Temple's bound for H₇⁶⁺ as a centred trigonal antiprism

Nucleus 1 (charge 1) is at (0,0,0); nuclei 2–4 (charge 1) are at height z = 3.6, 1.8 from the z axis, at azimuths 0°, 120° and 240°; nuclei 5–7 (charge 1) are at height z = −3.6, 1.8 from the z axis, at azimuths 60°, 180° and 300°. They are held fixed. An electron in ℝ³, at distances r₁, …, r₇ from them, has H = −½Δ − 1/r₁ − … − 1/r₇ in atomic units. We enclose its ground energy E from a trial function's mean ⟨H⟩ and variance σ².

Bounds are rounded outwards (lower ones down, upper ones up), and gaps come from the printed numbers. Each basis's ⟨H⟩ and Eckart's numerator are rounded up, and ρ and Eckart's denominator down.

The point group D₃d makes the sites within {2–7} equivalent. The distances, which the sums use unrounded, are
site | to 1 | to 2 | to 3 | to 4 | to 5 | to 6 | to 7 | others' charge/distance, summed | ⟨H⟩ in its 1s orbital
1 | 0 | 4.02 | 4.02 | 4.02 | 4.02 | 4.02 | 4.02 | 1.49 | −1.99
2 | 4.02 | 0 | 3.12 | 3.12 | 7.42 | 8.05 | 7.42 | 1.28 | −1.78

The ground state has no node, so the group leaves it unchanged, and all trial functions below are invariant too. If ρ is at most the next level of that symmetry, then ⟨(H−E)(H−ρ)⟩ ≥ 0, so E ≥ ⟨H⟩ − σ²/(ρ − ⟨H⟩) once ⟨H⟩ < ρ. Birman–Schwinger with N Sturmian shells on each of the 7 sites and a bounded tail certifies these floors under the first three such levels:
N | lowest | second | third | time
2 | −4.51 | −4.50 | −3.21 | 10 ms
4 | −2.55 | −2.45 | −1.86 | 10 ms
6 | −2.17 | −2.03 | −1.42 | 20 ms
8 | −2.08 | −1.92 | −1.31 | 40 ms
12 | −2.06 | −1.88 | −1.28 | 0.2 s
18 | −2.051 | −1.870 | −1.276 | 3.1 s
So take ρ = −1.87.

As a first trial function u, add up
2e^(−0.08r₁²) + 10e^(−0.4r₁²) + 8e^(−2.5r₁²);
3e^(−0.4rᵢ²) + 2e^(−2.5rᵢ²) for i = 2–7.
With T = −½Δ and V = T − H, normalized u has ⟨T⟩ = 0.388, ⟨V⟩ = 2.400, ‖Tu‖² = 0.6786, 2⟨Tu,Vu⟩ = 2.9434 and ⟨V²⟩ = 6.5596. So ⟨H⟩ is in [−2.013, −2.012] and σ² = ‖Hu‖² − ⟨H⟩² ≈ 0.6786 − 2.9434 + 6.5596 − 4.0493, from unrounded integrals, is at most 0.246, which gives E ≥ −2.013 − 0.246/0.142 ≥ −3.75.

Now give each site Gaussians with exponents 0.02×2.5ʲ, j = 0–31 for s, 1–10 for p, 1–6 for d and 2–4 for f, and keep their combinations of that symmetry; the interval integrals take 5.7 s. Temple uses the Ritz vector, and Lehmann's bound is Temple's maximized over the basis, which grows in j or in angular momentum, whichever gives the smaller σ². The split is the percentage of σ² within 0.12 of a site, from 0.12 to 1.2, and beyond 1.2 (uncertified).
basis | size | ⟨H⟩ | σ² ≤ | split | Temple | Lehmann | its gap/(−E)
s, j≤3 | 8 | −1.981 | 0.257 | 33/51/16 | −4.30 | −4.07 | 102%
s, j≤6 | 14 | −2.026 | 0.200 | 76/15/9 | −3.31 | −3.08 | 51%
s, j≤10 | 22 | −2.028 | 0.0607 | 60/12/28 | −2.42 | −2.36 | 16%
s, j≤15 | 32 | −2.028 | 0.0286 | 16/25/59 | −2.21 | −2.14 | 5.5%
sp, j≤15 | 52 | −2.0451 | 0.0107 | 35/16/49 | −2.107 | −2.095 | 2.4%
spd, j≤15 | 76 | −2.0481 | 0.00368 | 95/1/4 | −2.069 | −2.068 | 0.97%
spd, j≤20 | 86 | −2.04819 | 0.000572 | 66/7/27 | −2.0515 | −2.0511 | 0.14%
spd, j≤25 | 96 | −2.04819 | 0.000247 | 22/16/62 | −2.0496 | −2.0493 | 0.054%
spdf, j≤25 | 108 | −2.048240 | 6.26×10⁻⁵ | 61/8/31 | −2.04860 | −2.04855 | 0.015%
spdf, j≤31 | 120 | −2.048240 | 2.97×10⁻⁵ | 18/16/66 | −2.04841 | −2.04837 | 0.0063%
In the last row Temple's bound is 2.97×10⁻⁵/0.178 ≈ 0.00017 under ⟨H⟩, and beats the Sturmian floor −2.051.

Raising the top exponent from 18626 to 1.8×10⁶ divides σ² by 6.4 and lifts Temple's bound by 0.018, while the unrounded ⟨H⟩ moves by 6×10⁻⁹. A missing cusp costs variance in proportion to (charge × ψ)² at the site. The best ψ has |ψ| = 0.41 at {1} and |ψ| = 0.13 at {2–7}, which, counting every site, predicts shares of 62% and 38%; within 0.12 of the sites, the row spd, j≤15 has 62% and 38%. In the row s, j≤15, Lehmann's vector cuts Temple's error, measured from −2.048240, 1.8-fold although only 75% of it is the wanted state; 24% is the last row's second Ritz state, at −1.87.

Leaving out some of the 120 functions moves the two unrounded bounds as follows:
left out | ⟨H⟩ rises by | Lehmann falls by
j>10 | 6.7×10⁻⁶ | 0.17
exponents up to 0.05 | 1.3×10⁻⁶ | 1.7×10⁻⁵
p | 0.0012 | 0.0058
d | 0.0022 | 0.020
f | 4.7×10⁻⁵ | 0.00067
those on {1} | 0.035 | 0.0069
those on {2–7} | 0.029 | 0.018

The second level's floor from N = 4, −2.45, is under E itself and can't serve as ρ. With ρ = −2.03 from N = 6, Temple's last gap would be 0.0016 in place of 0.00017. Ignoring symmetry, ρ couldn't exceed the first excited level, about −1.9695 (uncertified), which would widen the gap at least 2.2-fold. Lehmann's method with two levels under ρ = −1.28 gives E ≥ −2.04827. Its floor for the second level of this symmetry, with the second Ritz value, puts that level in [−1.865571, −1.865533], which is [0.182669, 0.182737] above E. By Eckart's inequality, at most (⟨H⟩ − E)/(ρ − E) ≤ 3.0×10⁻⁵/0.178 ≤ 0.00017 of the last Ritz vector's squared norm lies outside the true state. Altogether −2.04827 ≤ E ≤ −2.04824.